Building the Kantorovich potential of three electrons on 10 sites of a triangular lattice

A finite lattice model has three electrons, at most one per site. Along two unit vectors at 60°, the sites are A (1,0), B (3,0), C (4,0), D (1,1), E (2,1), F (4,1), G (0,2), H (1,2), J (3,2), K (2,3):

  A   B C
   D E   F
  G H   J
       K

The softened Coulomb pair energy 120/(r + 1) is rounded to w = 60, 44, 40, 33, 30, 27, 26 at squared distances r² = 1, 3, 4, 7, 9, 12, 13. The mean occupations are ρ = A 0.1, B 0.4, C 0.2, D 0.4, E 0.7, F 0.2, G 0.1, H 0.4, J 0.3, K 0.2. A plan is a mixture of configurations (lists of occupied sites) with these means, and V is the least mean repulsion of any plan. No quantum state with these occupations has less.

The pair energies are
   B  C  D  E  F  G  H  J  K
A 40 30 60 44 26 44 40 27 26
B    60 44 60 44 33 40 40 33
C       33 44 60 27 33 44 33
D          60 30 60 60 33 33
E             40 44 60 44 40
F                26 33 60 40
G                   60 30 33
H                      40 44
J                         60

Given any potential u on the sites, call a configuration's repulsion minus its sum of u its net energy. If c is the lowest of the 120 net energies, averaging gives V ≥ c + Σ u_i ρ_i. Start from the potential of ρ less the one unit of charge nearest the site (its own first), rounded: u = A 70, B 86, C 74, D 89, E 101, F 71, G 70, H 90, J 77, K 71. The lowest is BDK, with c = 110 − 86 − 89 − 71 = −136, so V ≥ −136 + 257 = 121.

If every lowest configuration has at most k electrons in a set S, but ρ(S) > k, raising u on S by δ gains δ(ρ(S) − k), until a fuller configuration ties. Each step scans many sets for an S with a large gain. It lists the configurations that are lowest, then one that ties with them soonest and its present net energy.
1. S = EH has ρ = 1.1 but gets none from BDK. AEJ has 1 there, at 115 − 70 − 101 − 77 = −133, so δ = 3. Now u = (70, 86, 74, 89, 104, 71, 70, 93, 77, 71), c = −136, V ≥ 124.3.
2. S = BE has ρ = 1.1 but gets 1 from AEJ, BDK, BHJ. BEK has 2 there, at 133 − 86 − 104 − 71 = −128, so δ = 8. Now u = (70, 94, 74, 89, 112, 71, 70, 93, 77, 71), c = −144, V ≥ 125.1.
3. S = CDEGH has ρ = 1.8 but gets 1 from AEJ, BDK, BEK, BHJ. CEH has 3 there, at 137 − 74 − 112 − 93 = −142, so δ = 2/2 = 1. Now u = (70, 94, 75, 90, 113, 71, 71, 94, 77, 71), c = −145, V ≥ 125.9.
4. S = ABDEGH has ρ = 2.1 but gets 2 from AEJ, BDK, BEK, BHJ, CEH, EFG, EFH. BEG has 3 there, at 137 − 94 − 113 − 71 = −141, so δ = 4. Now u = (74, 98, 75, 94, 117, 71, 75, 98, 77, 71), c = −153, V ≥ 126.3.
5. S = BCDEFJ has ρ = 2.2 but gets 2 from AEJ, BDK, BEG, BEH, BEK, BHJ, CEH, EFG, EFH. BDJ has 3 there, at 117 − 98 − 94 − 77 = −152, so δ = 1. Now u = (74, 99, 76, 95, 118, 72, 75, 98, 78, 71), c = −155, V ≥ 126.5.
6. S = DEGHJK has ρ = 2.1 but gets 2 from AEJ, BDJ, BDK, BEG, BEH, BEK, BHJ, CEH, DEF, EFG, EFH. DEJ has 3 there, at 137 − 95 − 118 − 78 = −154, so δ = 1. Now u = (74, 99, 76, 96, 119, 72, 76, 99, 79, 72), c = −157, V ≥ 126.6.

The lowest configurations can now be mixed into ρ, and such a plan attains the bound:
probability | configuration | repulsion | sum of u
0.2 | BDK | 44 + 33 + 33 = 110 | 267
0.2 | CEH | 44 + 33 + 60 = 137 | 294
0.1 | AEJ | 44 + 27 + 44 = 115 | 272
0.1 | BEH | 60 + 40 + 60 = 160 | 317
0.1 | BHJ | 40 + 40 + 40 = 120 | 277
0.1 | DEF | 60 + 30 + 40 = 130 | 287
0.1 | DEJ | 60 + 33 + 44 = 137 | 294
0.1 | EFG | 40 + 44 + 26 = 110 | 267
Hence V = 0.2·110 + 0.2·137 + 0.1·115 + 0.1·160 + 0.1·120 + 0.1·130 + 0.1·137 + 0.1·110 = 126.6, which is 52.99 below the mean field, Σ_{i<j} w_ij ρ_i ρ_j = 179.59. Relative to that 52.99, the gap was 11% initially, 4.3% after step 1, 1.3% after step 3 and 0.19% after step 5.